One electron on the bare nuclei of C₄H₈O (SMILES CC(C)C=O)

The 13 nuclei of C₄H₈O are fixed by this idealized Z-matrix, in bohr and degrees:
C1
C2 C1 2.9
C3 C2 2.9 C1 111
C4 C2 2.85 C1 112 C3 120
O5 C4 2.3 C2 125 C1 5
H6 C1 2.05 C2 111 C3 60
H7 C1 2.05 C2 111 C3 −60
H8 C1 2.05 C2 111 C3 180
H9 C2 2.05 C1 109 H6 −60
H10 C3 2.05 C2 111 C1 60
H11 C3 2.05 C2 111 C1 −60
H12 C3 2.05 C2 111 C1 180
H13 C4 2.1 C2 115 C1 180
One nonrelativistic electron in ℝ³ has H = −½Δ − Σ Zᵢ/rᵢ in atomic units. We enclose the deepest levels of this ion, C₄H₈O³⁹⁺.

Bounds are rounded outwards (lower ones down, upper ones up). Percentages come from the printed numbers.

Near a nucleus Z, the other 12 attract by Φ + U₁ + U₂ + …, where the multipole Uₗ has the angular mean square (Mₗrˡ)²/(2l+1), so M₁ is the field. Its 1s level should be near e = −Z²/2 − Φ. Distances are shown rounded, but all sums use them unrounded.
C1: Φ = 6/2.9 + 6/4.78 + 6/4.77 + 8/5.32 + 3×1/2.05 + 1/4.06 + 2×1/5.26 + 1/6.57 + 1/6.66 ≈ 8.479, so e ≈ −26.479. The fields, 0.71 from C2, 0.28 from O5, 0.26 from C4, 0.26 from C3 and 8 more, combine to M₁ = 1.22; M₂ = 0.222 and M₃ = 0.187.
C2: Φ = 2×6/2.9 + 6/2.85 + 8/4.58 + 6×1/4.11 + 1/2.05 + 1/4.19 ≈ 10.179, so e ≈ −28.179. The fields, 0.74 from C4, 0.71 from C1, 0.71 from C3, 0.38 from O5 and 8 more, combine to M₁ = 0.787; M₂ = 0.194 and M₃ = 0.252.
C3: Φ = 6/4.78 + 6/2.9 + 6/4.63 + 8/6.55 + 2×1/5.26 + 1/6.57 + 1/4.06 + 3×1/2.05 + 1/5.18 ≈ 8.276, so e ≈ −26.276. The fields, 0.71 from C2, 0.28 from C4, 0.26 from C1, 0.24 from H10 and 8 more, combine to M₁ = 1.22; M₂ = 0.233 and M₃ = 0.192.
C4: Φ = 6/4.77 + 6/2.85 + 6/4.63 + 8/2.3 + 1/6.55 + 2×1/5.26 + 1/4.003 + 1/5.14 + 1/6.45 + 1/5.06 + 1/2.1 ≈ 9.943, so e ≈ −27.943. The fields, 1.5 from O5, 0.74 from C2, 0.28 from C3, 0.26 from C1 and 8 more, combine to M₁ = 1.17; M₂ = 0.720 and M₃ = 0.362.
O5: Φ = 6/5.32 + 6/4.58 + 6/6.55 + 6/2.3 + 1/7.35 + 1/5.32 + 1/5.22 + 1/5.80 + 1/6.58 + 1/8.30 + 1/7.21 + 1/3.81 ≈ 7.326, so e ≈ −39.326. The fields, 1.1 from C4, 0.29 from C2, 0.21 from C1, 0.14 from C3 and 8 more, combine to M₁ = 1.82; M₂ = 0.560 and M₃ = 0.219.

Cutting space into disjoint balls and their exterior, with Neumann conditions, lowers every level. For a nucleus alone in a ball of radius d, the slopes of hydrogen's regular s and p solutions at Zd give floors, in units of Z²: O (d = 1) has its first two levels above −0.501×64 and −0.159×64; C (d = 0.9) has its first two levels above −0.504×36 and −0.183×36; H (d = 0.6) has no level under −2.557. In C4's ball the others attract by at most Σ Z/(distance − 0.9) ≈ 6/3.87 + 6/1.95 + 6/3.73 + 8/1.4 + 1/5.65 + 2×1/4.36 + 1/3.10 + 1/4.24 + 1/5.55 + 1/4.16 + 1/1.2, which rounds up to 14.4. The exterior's potential is harmonic, so it is lowest on some ball's surface. For each ball, here are that attraction, the floors under its first two levels, and the floor under the potential on its surface.
ball | others | first | second | surface
C1 | 11.7 | −29.9 | −18.3 | −18.4
C2 | 14.3 | −32.5 | −20.9 | −21.0
C3 | 11.4 | −29.6 | −18.0 | −18.1
C4 | 14.4 | −32.6 | −21.0 | −21.1
O5 | 10.5 | −42.6 | −20.7 | −18.5
H9 (the worst H) | 12.6 | −15.2 | – | −14.3
So at most 5 levels lie under ρ = −21.1, set by C4's surface, and the ground energy is at least −42.6, against −800 for the united atom.

With that count, Temple's lower bound lies about σ²/(−21.1 − e) under the energy of a trial function with variance σ². A plain 1s has σ² ≈ M₁²/Z² + 9M₂²/2Z⁴ + 45M₃²/Z⁶. The factor 1 + Σ Uₗ(1/(lZ²) + r/((l+1)Z)), over l ≤ L, cancels those multipoles and gains about 9M₁²/4Z⁴ + 15M₂²/2Z⁶ + 525M₃²/8Z⁸.
C1: σ² ≈ 1.22²/36 + 0.222²/288 + 0.187²/1037 ≈ 0.042, and with every remainder bounded it is at most 0.042, costing 0.042/5.38 = 0.0078. Polarizing gains 0.0026 + 7.9×10⁻⁶ + 1.4×10⁻⁶, and leaves σ² ≤ 0.00043, 0.00012, 7.5×10⁻⁵ for L = 1, 2, 3.
C2: σ² ≈ 0.787²/36 + 0.194²/288 + 0.252²/1037 ≈ 0.017, and with every remainder bounded it is at most 0.018, costing 0.018/7.08 = 0.0025. Polarizing gains 0.0011 + 6.1×10⁻⁶ + 2.5×10⁻⁶, and leaves σ² ≤ 0.00020, 8.9×10⁻⁵, 1.6×10⁻⁵ for L = 1, 2, 3.
C3: σ² ≈ 1.22²/36 + 0.233²/288 + 0.192²/1037 ≈ 0.042, and with every remainder bounded it is at most 0.042, costing 0.042/5.18 = 0.0081. Polarizing gains 0.0026 + 8.7×10⁻⁶ + 1.4×10⁻⁶, and leaves σ² ≤ 0.00046, 0.00013, 7.5×10⁻⁵ for L = 1, 2, 3.
C4: σ² ≈ 1.17²/36 + 0.720²/288 + 0.362²/1037 ≈ 0.040, and with every remainder bounded it is at most 0.041, costing 0.041/6.84 = 0.0060. Polarizing gains 0.0024 + 8.3×10⁻⁵ + 5.1×10⁻⁶, and leaves σ² ≤ 0.0022, 0.00028, 9.1×10⁻⁵ for L = 1, 2, 3.
O5: σ² ≈ 1.82²/64 + 0.560²/910 + 0.219²/5825 ≈ 0.052, and with every remainder bounded it is at most 0.053, costing 0.053/18.2 = 0.0029. Polarizing gains 0.0018 + 9.0×10⁻⁶ + 1.9×10⁻⁷, and leaves σ² ≤ 0.00050, 3.9×10⁻⁵, 2.8×10⁻⁵ for L = 1, 2, 3.

Lehmann's method treats the 5 functions together: if (H−λ)(H−ρ) is negative on the span of m of them, m levels lie between λ and ρ. Terms between sites are bounded by Cauchy–Schwarz. This and Ritz's upper bounds take 0.6 s of interval arithmetic. The table has each level's enclosure without polarization, its widths before rounding as L grows, and the best enclosure.
level | near | L=0 | widths at L=1, 2, 3 | best | width/Φ
1 | O5 | [−39.3291, −39.3261] | 3×10⁻⁵, 2×10⁻⁶, 1×10⁻⁶ | [−39.327990, −39.327988] | 3×10⁻⁵%
2 | C2 | [−28.1812, −28.1786] | 3×10⁻⁵, 1×10⁻⁵, 3×10⁻⁶ | [−28.179739, −28.179735] | 4×10⁻⁵%
3 | C4 | [−27.9494, −27.9433] | 0.0003, 4×10⁻⁵, 1×10⁻⁵ | [−27.94588, −27.94585] | 0.0003%
4 | C1 | [−26.4867, −26.4787] | 8×10⁻⁵, 2×10⁻⁵, 1×10⁻⁵ | [−26.48142, −26.48139] | 0.0004%
5 | C3 | [−26.2846, −26.2764] | 9×10⁻⁵, 2×10⁻⁵, 1×10⁻⁵ | [−26.27903, −26.27900] | 0.0004%

The C levels spread over at least 1.90, from C2 up to C3. To more digits C1's e is in [−26.4787952, −26.4787951], so level 4 lies between 0.00259 and 0.00263 below it. The balls' −42.6 was 8.3% too low.